Choosing operators to bound an observable: 6 electrons in 5 orbitals of the molecule O=C=NS with its O–C–N angle at 140°

The molecule CHNOS (SMILES O=C=NS), with its O–C–N angle set to 140°. It lies in the xy plane. Bond lengths in Å: O–C 1.16; C–N 1.20. We keep 6 electrons in 5 localized RHF/cc-pVDZ orbitals, and freeze the other 32. Filled in the mean field: 1 = π(O–C), 2 = sp(C) − sp(N), 3 = πz(C–N). Empty: 4 = πz*(O–C–N), 5 = σ*(O–C–N).

Let a_p and b_p remove an up and a down electron from orbital p, and E_pq = a_p†a_q + b_p†b_q. Then H = Σ h_pq E_pq + ½ Σ (pq|rs) (E_pq E_rs − δ_qr E_ps) is defined by these rounded integrals, with h_pq = h_qp and (pq|rs) = (qp|rs) = (rs|pq). Any others are set to zero. That can drop small repulsion integrals, apart from their mean field, which we add to h. With that and the rounding, this H is only a model of the active space. Energies are in millihartree.
h11 = −2369, h22 = −2752, h33 = −2706, h44 = −2201, h55 = −2087, h12 = −70, h15 = −102, h25 = 113, h34 = −103
(11|11) = 646, (11|22) = 282, (11|33) = 292, (11|44) = 430, (11|55) = 490, (22|22) = 600, (22|33) = 524, (22|44) = 430, (22|55) = 434, (33|33) = 579, (33|44) = 467, (33|55) = 431, (44|44) = 526, (44|55) = 499, (55|55) = 566
(12|12) = 11, (13|13) = 2, (14|14) = 11, (15|15) = 106, (23|23) = 34, (24|24) = 24, (25|25) = 73, (34|34) = 113, (35|35) = 12, (45|45) = 23
(11|12) = −15, (11|15) = −107, (11|25) = 56, (11|34) = −70, (22|15) = 58, (22|25) = −90, (22|34) = 86, (33|12) = 4, (33|15) = 56, (33|25) = −58, (33|34) = 83, (44|12) = 12, (44|15) = 28, (44|25) = 11, (44|34) = −34, (55|12) = 13, (55|15) = 23, (55|25) = 22, (55|34) = −43
(12|15) = 27, (12|25) = 16, (12|34) = −15, (13|14) = −3, (13|24) = −3, (13|35) = 3, (13|45) = −3, (14|23) = −4, (14|24) = 4, (14|35) = −2, (14|45) = 2, (15|34) = −2, (23|24) = 14, (23|35) = −9, (23|45) = −12, (24|35) = −8, (24|45) = −4, (25|34) = −64, (35|45) = −5

E₀ is the lowest energy of this finite-basis H for 6 electrons with total spin 0. ⟨H⟩ is linear in the moments γ_pq = ⟨E_pq⟩ and Γ(pq|rs) = ⟨E_pq E_rs⟩ − δ_qr γ_ps, the spin-free one- and two-electron reduced density matrices (RDMs). As H is real, we can take the state to be real, with γ_pq = γ_qp and Γ(pq|rs) = Γ(rs|pq) = Γ(qp|sr). Minimizing ⟨H⟩ over all values of the moments that meet a chosen set of necessary conditions is a semidefinite program, and gives a lower bound (the variational 2-RDM method, or bootstrap).

Our operators are the excitations E_pq, the triplet excitations M_pq = √6 b_p†a_q, the singlet pairs S_pq = b_q a_p + b_p a_q, the triplet pairs T_pq = √6 a_q a_p, the hole pairs S† and T†, and c_p = √2 a_p and c†. The square roots only clear fractions. Averaging a state over all directions of its spin leaves γ and Γ unchanged, so we always do so, for trial states too. Then γ and Γ determine the averages of our operators' products. Normal ordering gives
⟨E_pq†E_rs⟩ = δ_pr γ_qs + Γ(qp|rs)
⟨M_pq†M_rs⟩ = 3δ_pr γ_qs − Γ(qp|rs) − 2Γ(qs|rp)
⟨S_pq†S_rs⟩ = Γ(pr|qs) + Γ(ps|qr)
⟨T_pq†T_rs⟩ = Γ(pr|qs) − Γ(ps|qr)
For holes, add 2δ_pq w_rs + 2δ_rs w_pq − δ_ps w_rq − δ_rq w_ps to each Γ(pq|rs), where w = δ − γ.

The N-representability conditions that we impose are:
- Sum rules, two for the number of electrons and one for the total spin: Σ γ_pp = 6, Σ_r Γ(pq|rr) = 5γ_pq and Σ_r Γ(pr|rq) = −γ_pq.
- Box bounds: 0 ≤ γ_pp ≤ 2, 0 ≤ Γ(pp|qq) ≤ 4, and any other γ is within ±1 and Γ within ±2.
- ⟨A†A⟩ ≥ 0 for each single operator A above.
- The square O†O has ⟨O†O⟩ ≥ 0 for every real combination O of the operators in a chosen basis, so that their moment matrix ⟨A†B⟩ is positive semidefinite. It has a block for each type of operator, and the constant 1 counts as type E. Complete blocks give the P (S, T), Q (S†, T†) and G (E, M) conditions.

This H is small enough to diagonalize, so we do that first. To make a trial state, we take the main kets of the exact lowest state, and optimize and round their amplitudes. This trial state, which we don't normalize, gives an upper bound. In its kets, pq creates the singlet pair a_p†b_q† + a_q†b_p†, and pp creates a_p†b_p†.
ψ = 500|11 22 33⟩ − 49|11 22 44⟩ − 36|22 33 55⟩ − 21|11 33 55⟩ + 18|11 25 34⟩ − 12|11 22 34⟩ − 9|11 33 44⟩ + 6|11 25 44⟩ + 5|15 22 33⟩ − 4|11 22 55⟩ − 4|11 23 45⟩ + 4|11 25 33⟩ − 4|11 34 55⟩ + 4|22 44 55⟩ − 2|15 22 44⟩ + 2|22 34 55⟩ − |12 34 55⟩
Its energy is U ≈ −9562.707, and its correlation energy, counted from its first ket, is 32. The orbitals hold 1.99, 1.99, 1.97, 0.03 and 0.02 electrons. By the gap we mean U minus the lower bound, and by a gain or loss a rise or fall of the lower bound. We also solve with complete blocks beforehand, and use that bound and E₀ to judge our progress and decide when to stop.

We want to bound X = γ33 in the lowest state with this number and spin. It is the number of electrons in orbital 3, and is 1.973 in ψ. That lowest state has ⟨H⟩ ≤ U, so we add that to the conditions, and find the least and the greatest X that they allow. We start from the 76 operators that come nearest to annihilating ψ, add 4 by a greedy search for the energy's bound, and drop 31 that add little to it. That gives this basis:
Block E: E12, E15, E21, E24, E25, E32, E34, E35, E43, E45, E54, E55
Block M: all but M11, M14, M32, M41, M43, M45, M51, M52 and M53
Block S†: all but S45†
Block T†: all but T34†, T35† and T45†

We first find the interval that complete blocks allow, so that we can stop if ours gets nearly as narrow. At each step we look for single operators or groups of up to three that would rule out the solution at either end, and shortlist them by cheap estimates that use ψ. We try each candidate by solving for both ends again, and keep the one that narrows the interval most per operator. Those that we show or work through are picked afterwards: the winner, the best for each end and for the energy, and a sample that favours the better ones. We give each with the lowest eigenvalue that its block would have at each end's solution, and with what it would gain for the energy's own lower bound. The ends are rounded outwards, and their rises and falls follow from the rounded ends. Choices are made before rounding, and ties or very near ties are broken arbitrarily. Gains, losses and computed bounds follow from the rounded gaps, so a very small gain or loss shows as zero. Moments, matrix entries, weights and other diagnostics are each rounded from unrounded values, so they can disagree in the last digits, or show as zero when small. Numbers are computed in floating point unless they are called proved. Proved bounds are also rounded outwards, and the proof rounds U up. By the minimizer we mean the optimal moments, taken near their analytic centre if they aren't unique.

Step 1. Now 1.809 ≤ X ≤ 2.000, and the gap is 30.8. We try 22 candidates, and show 10.
The solution with the greatest X has Γ(24|35) = −0.80 (−0.05 in ψ; coefficient −16 in ⟨H⟩, counting every term with this moment), γ22 = 1.94, γ55 = 0.06, Γ(24|42) = −0.04 and Γ(35|53) = −0.06. For O = E35 + 0.4 E42,
⟨O†O⟩ = [γ55 + Γ(35|53)] + 0.16[γ22 + Γ(24|42)] + 0.8Γ(24|35) = 0.00 + 0.30 − 0.64 = −0.34, against 0.27 in ψ.
add | eigenvalue at the least X | at the greatest | rise of the least X | fall of the greatest | gain for the energy
E22 | −0.044 | −0.0046 | 0.007 | 0.000 | 0.5
E42 | −0.032 | −0.29 | 0.002 | 0.000 | 0.0
E53 | −0.026 | −0.27 | 0.003 | 0.000 | 0.0
M41 | −0.78 | −0.62 | 0.031 | 0.000 | 7.6
M43 | −2.4 | −2.0 | 0.032 | 0.000 | 7.9
M51 | −1.9 | −2.1 | 0.032 | 0.000 | 8.5
S33, S44, S55 | −0.18 | −0.064 | 0.004 | 0.000 | 0.0
S45† | −1.4 | −1.3 | 0.038 | 0.000 | 9.4
T35† | −0.13 | 0 | 0.012 | 0.000 | 0.7
T45† | −0.59 | −0.81 | 0.021 | 0.001 | 6.0
We keep S45†, which puts a singlet pair into πz*(O–C–N) and σ*(O–C–N).

Step 2. Now 1.847 ≤ X ≤ 2.000, and the gap is 21.40. We try 28 candidates, and show 5.
The solution with the least X has Γ(25|34) = 0.319 (0.15 in ψ; coefficient −128 in ⟨H⟩), Γ(25|25) = −0.216 (−0.08 in ψ; coefficient 73 in ⟨H⟩), γ22 = 1.96, γ33 = 1.85, γ55 = 0.062, Γ(25|43) = −0.06, Γ(25|52) = −0.001 and Γ(34|43) = 0.02. For O = E25 − 0.2 E43 + 0.1 E52,
⟨O†O⟩ = [γ55 + Γ(25|52)] + 0.04[γ33 + Γ(34|43)] + 0.01[γ22 + Γ(25|52)] − 0.4Γ(25|34) + 0.2Γ(25|25) − 0.04Γ(25|43) = 0.0610 + 0.0748 + 0.0196 − 0.1276 − 0.0432 + 0.0024 = −0.0130, against 0.039 in ψ.
add | at the least | at the greatest | rise | fall | energy
E44, E52 | −0.11 | −0.019 | 0.038 | 0.005 | 9.44
E52 | −0.049 | −0.019 | 0.024 | 0.005 | 8.70
E53 | −0.015 | −0.017 | 0.001 | 0.000 | 0.46
M32 | −0.039 | −0.00051 | 0.006 | 0.000 | 0.22
T45† | −0.032 | −0.021 | 0.002 | 0.001 | 1.47
We keep E52, which moves an electron from sp(C) − sp(N) to σ*(O–C–N).

Step 3. Now 1.8719 ≤ X ≤ 1.9948, and the gap is 12.70. We try 25 candidates, and show 10.
The solution with the greatest X has γ55 = 0.012 (0.021 in ψ), Γ(15|15) = −0.176 (−0.142 in ψ; coefficient 106 in ⟨H⟩), γ11 = 1.98, Γ(11|55) = 0.014 and Γ(15|51) = −0.010. For O = M15 − 0.1 M51,
⟨O†O⟩ = [3γ55 − 2Γ(11|55) − Γ(15|51)] + 0.01[3γ11 − 2Γ(11|55) − Γ(15|51)] + 0.6Γ(15|15) = 0.018 + 0.059 − 0.106 = −0.029, against 0.0049 in ψ.
add | at the least | at the greatest | rise | fall | energy
E14 | −0.13 | −0.019 | 0.0034 | 0.0000 | 0.09
E22 | −0.054 | −0.0033 | 0.0112 | 0.0002 | 2.35
E33 | −0.072 | −0.0032 | 0.0148 | 0.0002 | 2.45
E44 | −0.063 | −0.0023 | 0.0134 | 0.0000 | 0.74
E51 | −0.012 | −0.015 | 0.0022 | 0.0011 | 0.74
M51 | −0.030 | −0.035 | 0.0027 | 0.0016 | 1.15
S11, S44, S55 | −0.071 | −0.031 | 0.0023 | 0.0006 | 0.31
T14, T23, T45 | −0.024 | −0.0072 | 0.0011 | 0.0000 | 0.16
T15, T34 | −0.18 | 0.0066 | 0.0004 | 0.0000 | 0.00
T34† | −0.25 | −0.013 | 0.0009 | 0.0000 | 0.11
We keep E33, which counts the electrons in πz(C–N).

Step 4. Now 1.8867 ≤ X ≤ 1.9946, and the gap is 10.25. We try 24 candidates, and show 10.
The solution with the least X has Γ(15|33) = −0.01 (0.04 in ψ; coefficient 112 in ⟨H⟩) and Γ(11|15) = 0.048 (0.021 in ψ; coefficient −214 in ⟨H⟩). For A = E15, B = E11 and C = E33,
⟨A†A⟩ = γ55 + Γ(15|51) = 0.019
⟨A†B⟩ = γ15 + Γ(11|15) = 0.092, ⟨B†B⟩ = γ11 + Γ(11|11) = 3.94
⟨A†C⟩ = Γ(15|33) = −0.006, ⟨B†C⟩ = Γ(11|33) = 3.74, ⟨C†C⟩ = γ33 + Γ(33|33) = 3.75
So O = A − 0.4B + 0.4C has ⟨O†O⟩ = −0.026, against 0.019 in ψ.
add | at the least | at the greatest | rise | fall | energy
1 | −0.034 | −0.0028 | 0.0243 | 0.0003 | 2.46
E11 | −0.054 | −0.0054 | 0.0270 | 0.0004 | 2.70
M45 | −0.090 | −0.022 | 0.0042 | 0.0001 | 0.64
M51 | −0.035 | −0.038 | 0.0052 | 0.0021 | 1.58
S11, S44, S55 | −0.065 | −0.033 | 0.0045 | 0.0008 | 0.58
S11, S55 | −0.026 | −0.022 | 0.0027 | 0.0007 | 0.41
S33, S44, S55 | −0.094 | −0.013 | 0.0033 | 0.0000 | 0.32
T14, T23, T45 | −0.043 | −0.012 | 0.0024 | 0.0002 | 0.63
T14, T45 | −0.015 | −0.010 | 0.0004 | 0.0001 | 0.33
T34† | −0.050 | −0.0090 | 0.0001 | 0.0000 | 0.01
We keep E11, which counts the electrons in π(O–C).

Step 5. Now 1.9137 ≤ X ≤ 1.9942, and the gap is 7.55. We try 23 candidates, and show 9.
The solution with the least X has Γ(45|45) = −0.022 (0.003 in ψ; coefficient 23 in ⟨H⟩), Γ(15|15) = −0.20 (−0.14 in ψ; coefficient 106 in ⟨H⟩), Γ(11|11) = 1.98, Γ(14|14) = −0.02, Γ(44|44) = 0.06 and Γ(55|55) = 0.011. For O = S55 + 0.3 S44 + 0.1 S11,
⟨O†O⟩ = 2Γ(55|55) + 0.18Γ(44|44) + 0.02Γ(11|11) + 1.2Γ(45|45) + 0.4Γ(15|15) + 0.12Γ(14|14) = 0.022 + 0.011 + 0.040 − 0.026 − 0.080 − 0.002 = −0.035, against 0.018 in ψ.
add | at the least | at the greatest | rise | fall | energy
E23 | −0.014 | −0.0013 | 0.0014 | 0.0000 | 0.11
E42 | −0.012 | −0.0025 | 0.0012 | 0.0000 | 0.26
E51 | −0.018 | −0.014 | 0.0079 | 0.0021 | 1.46
M43 | −0.043 | −0.0086 | 0.0038 | 0.0008 | 0.90
M51 | −0.022 | −0.033 | 0.0015 | 0.0020 | 0.78
S11, S44, S55 | −0.032 | −0.037 | 0.0025 | 0.0008 | 0.36
S15, S44 | −0.010 | −0.079 | 0.0001 | 0.0001 | 0.10
T14, T23, T45 | 0.0003 | −0.012 | 0.0000 | 0.0001 | 0.02
T45† | −0.024 | −0.0043 | 0.0086 | 0.0005 | 1.25
We keep E51, which moves an electron from π(O–C) to σ*(O–C–N).

Step 6. Now 1.9216 ≤ X ≤ 1.9921, and the gap is 6.09. We try 21 candidates, and show 6.
The solution with the least X has Γ(22|33) = 3.81 (3.93 in ψ) and Γ(23|32) = −1.90 (−1.96 in ψ; coefficient 34 in ⟨H⟩). For A = T23† and B = T45†,
⟨A†A⟩ = 6 − 3γ22 − 3γ33 + Γ(22|33) − Γ(23|32) = 0.006
⟨A†B⟩ = Γ(24|35) − Γ(25|34) = −0.38, ⟨B†B⟩ = 6 − 3γ44 − 3γ55 + Γ(44|55) − Γ(45|54) = 5.71
So O = A + 0.07B has ⟨O†O⟩ = −0.019, against 0.0083 in ψ.
add | at the least | at the greatest | rise | fall | energy
E14 | −0.035 | −0.027 | 0.0007 | 0.0001 | 0.10
M43 | −0.045 | −0.010 | 0.0043 | 0.0011 | 1.03
M45 | −0.052 | −0.010 | 0.0025 | 0.0000 | 0.26
M53 | −0.0037 | −0.0048 | 0.0000 | 0.0000 | 0.01
T34† | −0.069 | −0.019 | 0.0005 | 0.0000 | 0.09
T45† | −0.025 | −0.0054 | 0.0091 | 0.0007 | 1.31
We keep T45†, which puts a triplet pair into πz*(O–C–N) and σ*(O–C–N).

Step 7. Now 1.9307 ≤ X ≤ 1.9914, and the gap is 4.78. We try 23 candidates, and show 9.
The solution with the least X has γ44 = 0.07 (0.03 in ψ). For A = T24† and B = T35†,
⟨A†A⟩ = 6 − 3γ22 − 3γ44 + Γ(22|44) − Γ(24|42) = 0.022
⟨A†B⟩ = Γ(23|45) − Γ(25|43) = 0.075, ⟨B†B⟩ = 6 − 3γ33 − 3γ55 + Γ(33|55) − Γ(35|53) = 0.168
So O = A − 0.4B has ⟨O†O⟩ = −0.011, against 0.0037 in ψ.
add | at the least | at the greatest | rise | fall | energy
E44 | −0.011 | −0.0039 | 0.0017 | 0.0003 | 0.37
M14 | −0.032 | −0.0032 | 0.0002 | 0.0001 | 0.06
M14, M45 | −0.12 | −0.081 | 0.0022 | 0.0002 | 0.30
M43 | −0.027 | −0.0091 | 0.0018 | 0.0009 | 0.52
M45 | −0.041 | −0.0074 | 0.0015 | 0.0000 | 0.19
M51 | −0.0072 | −0.0072 | 0.0010 | 0.0002 | 0.10
M53 | −0.0022 | −0.0052 | 0.0001 | 0.0001 | 0.03
S15, S44 | −0.028 | −0.054 | 0.0002 | 0.0001 | 0.01
T35† | −0.016 | −0.0094 | 0.0021 | 0.0015 | 0.81
We keep T35†, which puts a triplet pair into πz(C–N) and σ*(O–C–N).

Step 8. Now 1.9328 ≤ X ≤ 1.9899, and the gap is 3.97. We try 24 candidates, and show 9.
The solution with the least X has Γ(34|34) = −0.33 (−0.19 in ψ; coefficient 113 in ⟨H⟩), Γ(45|45) = −0.025 (0.003 in ψ; coefficient 23 in ⟨H⟩), Γ(33|33) = 1.92, Γ(35|35) = −0.05, Γ(44|44) = 0.048 and Γ(55|55) = 0.01. For O = S44 + 0.8 S55 + 0.2 S33,
⟨O†O⟩ = 2Γ(44|44) + 1.28Γ(55|55) + 0.08Γ(33|33) + 3.2Γ(45|45) + 0.8Γ(34|34) + 0.64Γ(35|35) = 0.096 + 0.013 + 0.154 − 0.080 − 0.264 − 0.032 = −0.113, against 0.062 in ψ.
add | at the least | at the greatest | rise | fall | energy
E14 | −0.042 | −0.028 | 0.0005 | 0.0001 | 0.12
E23 | −0.011 | −0.0020 | 0.0011 | 0.0002 | 0.20
E44 | −0.0091 | −0.0023 | 0.0013 | 0.0002 | 0.27
E53 | −0.0015 | −0.00071 | 0.0001 | 0.0000 | 0.03
M45 | −0.062 | −0.021 | 0.0031 | 0.0003 | 0.46
S15, S44 | −0.0031 | −0.047 | 0.0000 | 0.0000 | 0.02
S15, S44, S55 | −0.022 | −0.052 | 0.0001 | 0.0001 | 0.09
S33, S44 | −0.014 | −0.0033 | 0.0008 | 0.0000 | 0.20
S33, S44, S55 | −0.067 | −0.019 | 0.0031 | 0.0004 | 0.47
We keep M45, which moves an electron from σ*(O–C–N) to πz*(O–C–N) and flips its spin.

Step 9. Now 1.9359 ≤ X ≤ 1.9896, and the gap is 3.51. We try 20 candidates, and show 8.
The solution with the least X has Γ(14|54) = −0.026 (0.000 in ψ; coefficient 4 in ⟨H⟩), Γ(14|41) = −0.053 (−0.028 in ψ; coefficient 11 in ⟨H⟩), Γ(14|23) = 0.021 (0.000 in ψ; coefficient −8 in ⟨H⟩), γ22 = 1.98, γ44 = 0.067, γ55 = 0.027, Γ(23|32) = −1.92, Γ(23|45) = 0.024 and Γ(45|54) = −0.013. For O = E14 + E45 − 0.5 E32,
⟨O†O⟩ = [γ44 + Γ(14|41)] + [γ55 + Γ(45|54)] + 0.25[γ22 + Γ(23|32)] + 2Γ(14|54) − Γ(14|23) − Γ(23|45) = 0.014 + 0.014 + 0.015 − 0.052 − 0.021 − 0.024 = −0.054, against 0.011 in ψ.
add | at the least | at the greatest | rise | fall | energy
E14 | −0.025 | −0.026 | 0.0005 | 0.0001 | 0.04
E22 | −0.0021 | −0.00070 | 0.0011 | 0.0003 | 0.11
E23 | −0.0039 | −0.00047 | 0.0002 | 0.0001 | 0.02
E44 | −0.0031 | −0.0021 | 0.0005 | 0.0003 | 0.16
M43 | −0.017 | −0.0071 | 0.0017 | 0.0004 | 0.20
M51 | −0.0043 | −0.0026 | 0.0008 | 0.0002 | 0.11
M53 | −0.0024 | −0.0036 | 0.0001 | 0.0001 | 0.02
S15, S33, S44 | −0.040 | −0.049 | 0.0003 | 0.0001 | 0.08
We keep M43, which moves an electron from πz(C–N) to πz*(O–C–N) and flips its spin.

Step 10. Now 1.9376 ≤ X ≤ 1.9892, and the gap is 3.31. We try 19 candidates, and show 7.
The solution with the least X has Γ(44|55) = 0.038 (0.008 in ψ) and γ33 = 1.94 (1.97 in ψ). For A = M45, B = M13, C = M32 and D = M35,
⟨A†A⟩ = 3γ55 − 2Γ(44|55) − Γ(45|54) = 0.011
⟨A†B⟩ = −Γ(13|54) − 2Γ(14|53) = 0.0013, ⟨B†B⟩ = 3γ33 − 2Γ(11|33) − Γ(13|31) = 0.011
⟨A†C⟩ = −Γ(23|45) − 2Γ(25|43) = 0.049, ⟨B†C⟩ = −3Γ(13|23) = −0.017, ⟨C†C⟩ = 3γ22 − 2Γ(22|33) − Γ(23|32) = 0.170
⟨A†D⟩ = −2Γ(34|55) − Γ(35|54) = −0.002, ⟨B†D⟩ = −3Γ(13|53) = −0.012, ⟨C†D⟩ = 3γ25 − Γ(23|35) − 2Γ(25|33) = −0.033, ⟨D†D⟩ = 3γ55 − 2Γ(33|55) − Γ(35|53) = 0.05
So O = A − 0.6B − 0.4C − 0.3D has ⟨O†O⟩ = −0.013, against 0.048 in ψ.
add | at the least | at the greatest | rise | fall | energy
E22 | −0.0024 | −0.00077 | 0.0014 | 0.0003 | 0.19
E31 | −0.0059 | −0.011 | 0.0000 | 0.0000 | 0.01
E53 | −0.0015 | −0.00090 | 0.0002 | 0.0001 | 0.02
M32 | −0.015 | −0.0033 | 0.0005 | 0.0001 | 0.10
M53 | −0.0042 | −0.0061 | 0.0001 | 0.0000 | 0.04
S15, S33, S44 | −0.030 | −0.041 | 0.0001 | 0.0000 | 0.03
S15, S34, S44 | −0.0071 | −0.034 | 0.0000 | 0.0000 | 0.01
We keep E22, which counts the electrons in sp(C) − sp(N).

Step 11. Now 1.9390 ≤ X ≤ 1.9889, and the gap is 3.12. We try 18 candidates, and show 11.
The solution with the greatest X has Γ(13|24) = −0.017 (0.000 in ψ; coefficient −6 in ⟨H⟩), γ44 = 0.014 (0.028 in ψ), Γ(13|31) = −1.979 (−1.962 in ψ; coefficient 2 in ⟨H⟩), γ11 = 1.989 and Γ(24|42) = −0.012. For O = E24 + 0.8 E31,
⟨O†O⟩ = [γ44 + Γ(24|42)] + 0.64[γ11 + Γ(13|31)] + 1.6Γ(13|24) = 0.0020 + 0.0064 − 0.0272 = −0.0188, against 0.020 in ψ.
add | at the least | at the greatest | rise | fall | energy
1 | −0.0015 | −0.00060 | 0.0010 | 0.0001 | 0.15
E31 | −0.0014 | −0.012 | 0.0000 | 0.0000 | 0.01
E42 | −0.0025 | −0.0018 | 0.0005 | 0.0001 | 0.05
E53 | −0.0017 | −0.0010 | 0.0002 | 0.0001 | 0.03
M14 | −0.044 | −0.048 | 0.0002 | 0.0001 | 0.05
M32 | −0.013 | −0.0022 | 0.0005 | 0.0001 | 0.08
M41 | −0.0011 | −0.0012 | 0.0001 | 0.0000 | 0.00
M51 | −0.017 | −0.0078 | 0.0010 | 0.0003 | 0.21
M52 | −0.0061 | −0.0021 | 0.0004 | 0.0000 | 0.06
S15, S33, S44 | −0.032 | −0.037 | 0.0001 | 0.0000 | 0.04
S33, S44, S55 | −0.012 | −0.0013 | 0.0002 | 0.0000 | 0.01
We keep M51, which moves an electron from π(O–C) to σ*(O–C–N) and flips its spin.

Step 12. Now 1.9400 ≤ X ≤ 1.9886, and the gap is 2.914. We try 22 candidates, and show 7.
The solution with the greatest X has Γ(13|54) = −0.007 (0.000 in ψ; coefficient −6 in ⟨H⟩) and Γ(14|53) = 0.007 (0.000 in ψ; coefficient −4 in ⟨H⟩). For A = T34, B = T15 and C = T25,
⟨A†A⟩ = Γ(33|44) − Γ(34|43) = 0.0059
⟨A†B⟩ = Γ(13|54) − Γ(14|53) = −0.0141, ⟨B†B⟩ = Γ(11|55) − Γ(15|51) = 0.024
⟨A†C⟩ = Γ(23|54) − Γ(24|53) = 0.004, ⟨B†C⟩ = Γ(12|55) − Γ(15|52) = 0.003, ⟨C†C⟩ = Γ(22|55) − Γ(25|52) = 0.03
So O = A + 0.5B − 0.2C has ⟨O†O⟩ = −0.0032, against 0.011 in ψ.
add | at the least | at the greatest | rise | fall | energy
E44 | −0.0053 | −0.0015 | 0.0010 | 0.0001 | 0.124
1 | −0.0012 | −0.00045 | 0.0010 | 0.0001 | 0.124
M14 | −0.0033 | −0.015 | 0.0001 | 0.0001 | 0.012
M41 | −0.0021 | −0.0011 | 0.0002 | 0.0000 | 0.018
M52 | −0.0058 | −0.0022 | 0.0005 | 0.0002 | 0.073
S22, S33, S44 | −0.0032 | −0.0022 | 0.0001 | 0.0001 | 0.043
T15, T25, T34 | 0.0025 | −0.0025 | 0.0000 | 0.0000 | 0.004
We keep E44, which counts the electrons in πz*(O–C–N).

Step 13. Now 1.9410 ≤ X ≤ 1.9885, and the gap is 2.790. We try 18 candidates, and show 6.
The solution with the least X has Γ(24|42) = −0.0590 (−0.025 in ψ; coefficient 24 in ⟨H⟩), γ22 = 1.99, γ44 = 0.0612, Γ(24|24) = −0.066, Γ(24|45) = 0.0080, Γ(24|54) = 0.00 and Γ(45|54) = −0.010. For O = E24 − 0.2 E54 + 0.03 E42,
⟨O†O⟩ = [γ44 + Γ(24|42)] + 0.04[γ44 + Γ(45|54)] + 0.0009[γ22 + Γ(24|42)] − 0.4Γ(24|45) + 0.06Γ(24|24) − 0.012Γ(24|54) = 0.00220 + 0.00205 + 0.00174 − 0.00320 − 0.00396 + 0.00000 = −0.00117, against 0.0015 in ψ.
add | at the least | at the greatest | rise | fall | energy
E13 | −0.0031 | −0.00035 | 0.0000 | 0.0001 | 0.004
E42 | −0.0026 | −0.0016 | 0.0008 | 0.0001 | 0.096
M14 | −0.0052 | −0.0084 | 0.0000 | 0.0001 | 0.009
M32 | −0.0088 | −0.0019 | 0.0004 | 0.0001 | 0.083
M41 | −0.0027 | −0.0010 | 0.0002 | 0.0000 | 0.023
T34† | −0.055 | −0.029 | 0.0002 | 0.0002 | 0.076
We keep E42, which moves an electron from sp(C) − sp(N) to πz*(O–C–N).

Step 14. Now 1.9418 ≤ X ≤ 1.9884, and the gap is 2.694. We try 17 candidates, and show 5.
The solution with the least X has γ33 = 1.942 (1.973 in ψ). For A = E13, B = E45 and C = E32,
⟨A†A⟩ = γ33 + Γ(13|31) = 0.0023
⟨A†B⟩ = Γ(13|54) = −0.0022, ⟨B†B⟩ = γ55 + Γ(45|54) = 0.0140
⟨A†C⟩ = Γ(13|23) = 0.0057, ⟨B†C⟩ = Γ(23|45) = 0.0221, ⟨C†C⟩ = γ22 + Γ(23|32) = 0.058
So O = A + 0.7B − 0.3C has ⟨O†O⟩ = −0.0014, against 0.016 in ψ.
add | at the least | at the greatest | rise | fall | energy
E13 | −0.0021 | −0.00044 | 0.0001 | 0.0001 | 0.009
M32 | −0.0075 | −0.0014 | 0.0003 | 0.0001 | 0.048
M52 | −0.0042 | −0.0023 | 0.0005 | 0.0002 | 0.088
S33, S44, S55 | −0.0088 | −0.0020 | 0.0002 | 0.0001 | 0.014
T15, T25, T34 | 0.0065 | −0.00045 | 0.0000 | 0.0000 | 0.001
We keep M52, which moves an electron from sp(C) − sp(N) to σ*(O–C–N) and flips its spin.

Step 15. Now 1.9423 ≤ X ≤ 1.9882, and the gap is 2.606. We try 17 candidates, and show 5.
The solution with the least X has Γ(25|25) = −0.113 (−0.081 in ψ; coefficient 73 in ⟨H⟩), Γ(15|15) = −0.155 (−0.142 in ψ; coefficient 106 in ⟨H⟩), Γ(11|11) = 1.99, Γ(12|12) = 0.01, Γ(22|22) = 1.98 and Γ(55|55) = 0.0155. For O = S55 + 0.08 S11 + 0.06 S22,
⟨O†O⟩ = 2Γ(55|55) + 0.0128Γ(11|11) + 0.0072Γ(22|22) + 0.32Γ(15|15) + 0.24Γ(25|25) + 0.0192Γ(12|12) = 0.0310 + 0.0255 + 0.0143 − 0.0496 − 0.0271 + 0.0002 = −0.0057, against 0.0031 in ψ.
add | at the least | at the greatest | rise | fall | energy
E31 | −0.011 | −0.0094 | 0.0001 | 0.0001 | 0.039
E53 | −0.0013 | −0.0014 | 0.0004 | 0.0003 | 0.072
M14 | −0.0023 | −0.011 | 0.0000 | 0.0001 | 0.018
S11, S22, S55 | −0.0060 | −0.0039 | 0.0003 | 0.0001 | 0.055
S33, S44 | 0.0014 | −0.00025 | 0.0000 | 0.0000 | 0.003
We keep E53, which moves an electron from πz(C–N) to σ*(O–C–N).

Step 16. Now 1.9427 ≤ X ≤ 1.9879, and the gap is 2.534. We try 15 candidates, and show 6.
The solution with the greatest X has Γ(14|54) = −0.0077 (0.000 in ψ; coefficient 4 in ⟨H⟩), Γ(44|44) = 0.0082 (0.020 in ψ), Γ(11|55) = 0.0158 and Γ(15|51) = −0.0075. For O = S15 + 0.8 S44,
⟨O†O⟩ = [Γ(11|55) + Γ(15|51)] + 1.28Γ(44|44) + 3.2Γ(14|54) = 0.0083 + 0.0105 − 0.0246 = −0.0058, against 0.037 in ψ.
add | at the least | at the greatest | rise | fall | energy
E14 | −0.0082 | −0.014 | 0.0004 | 0.0001 | 0.065
E31 | −0.011 | −0.010 | 0.0002 | 0.0000 | 0.034
E41 | −0.00052 | −0.00041 | 0.0003 | 0.0000 | 0.029
M32 | −0.0058 | −0.00081 | 0.0002 | 0.0000 | 0.030
M53 | −0.0032 | −0.0044 | 0.0001 | 0.0000 | 0.018
S15, S44 | 0.011 | −0.0036 | 0.0000 | 0.0000 | 0.000
We keep E14, which moves an electron from πz*(O–C–N) to π(O–C).

Step 17. Now 1.9431 ≤ X ≤ 1.9878, and the gap is 2.469. We try 13 candidates, and show 6.
The solution with the least X has γ33 = 1.943 (1.973 in ψ). For A = E13, B = E45 and C = E32,
⟨A†A⟩ = γ33 + Γ(13|31) = 0.0028
⟨A†B⟩ = Γ(13|54) = −0.0047, ⟨B†B⟩ = γ55 + Γ(45|54) = 0.013
⟨A†C⟩ = Γ(13|23) = 0.0057, ⟨B†C⟩ = Γ(23|45) = 0.022, ⟨C†C⟩ = γ22 + Γ(23|32) = 0.056
So O = A + 0.8B − 0.4C has ⟨O†O⟩ = −0.0061, against 0.017 in ψ.
add | at the least | at the greatest | rise | fall | energy
E13 | −0.0049 | −0.00012 | 0.0001 | 0.0000 | 0.005
E31 | −0.0016 | −0.00013 | 0.0001 | 0.0000 | 0.003
E41 | −0.00069 | −0.00045 | 0.0003 | 0.0001 | 0.040
M41, M53 | −0.0056 | −0.00081 | 0.0004 | 0.0000 | 0.015
S11, S22, S55 | −0.0064 | −0.0030 | 0.0002 | 0.0000 | 0.032
T34† | −0.015 | −0.0022 | 0.0001 | 0.0000 | 0.019
We keep E41, which moves an electron from π(O–C) to πz*(O–C–N).

We have added 17 operators. We stop here, because our limited search finds no candidate that gains much per operator, though a wider one might. A greedy search for the energy's bound, in which we allow larger groups, would have added the constant, E11, E14, E22, E33, E41, E42, E51, E52, E53, M43, M45, M51, M52, S45†, T35† and T45† instead.
basis | least X | greatest X | energy's gap
chosen for X | 1.943 | 1.988 | 2.429
chosen for the energy | 1.943 | 1.988 | 2.429
complete | 1.947 | 1.987 | 1.915

For a proof, we bound H + fX from below with our basis, where 1/|f| is about the multiplier of the energy condition at each end. The certificates, rounded to rational numbers and verified in exact arithmetic, prove that in every state with this number and spin:
⟨H⟩ + 160X ≥ −9251.75, so ⟨H⟩ ≤ −9562.70 gives X ≥ 1.943.
⟨H⟩ − 370X ≥ −10298.14, so ⟨H⟩ ≤ −9562.70 gives X ≤ 1.988.
So we have proved 1.943 ≤ X ≤ 1.988 in the lowest state of this H with this number and spin. The exact state from our earlier diagonalization has X ≈ 1.973.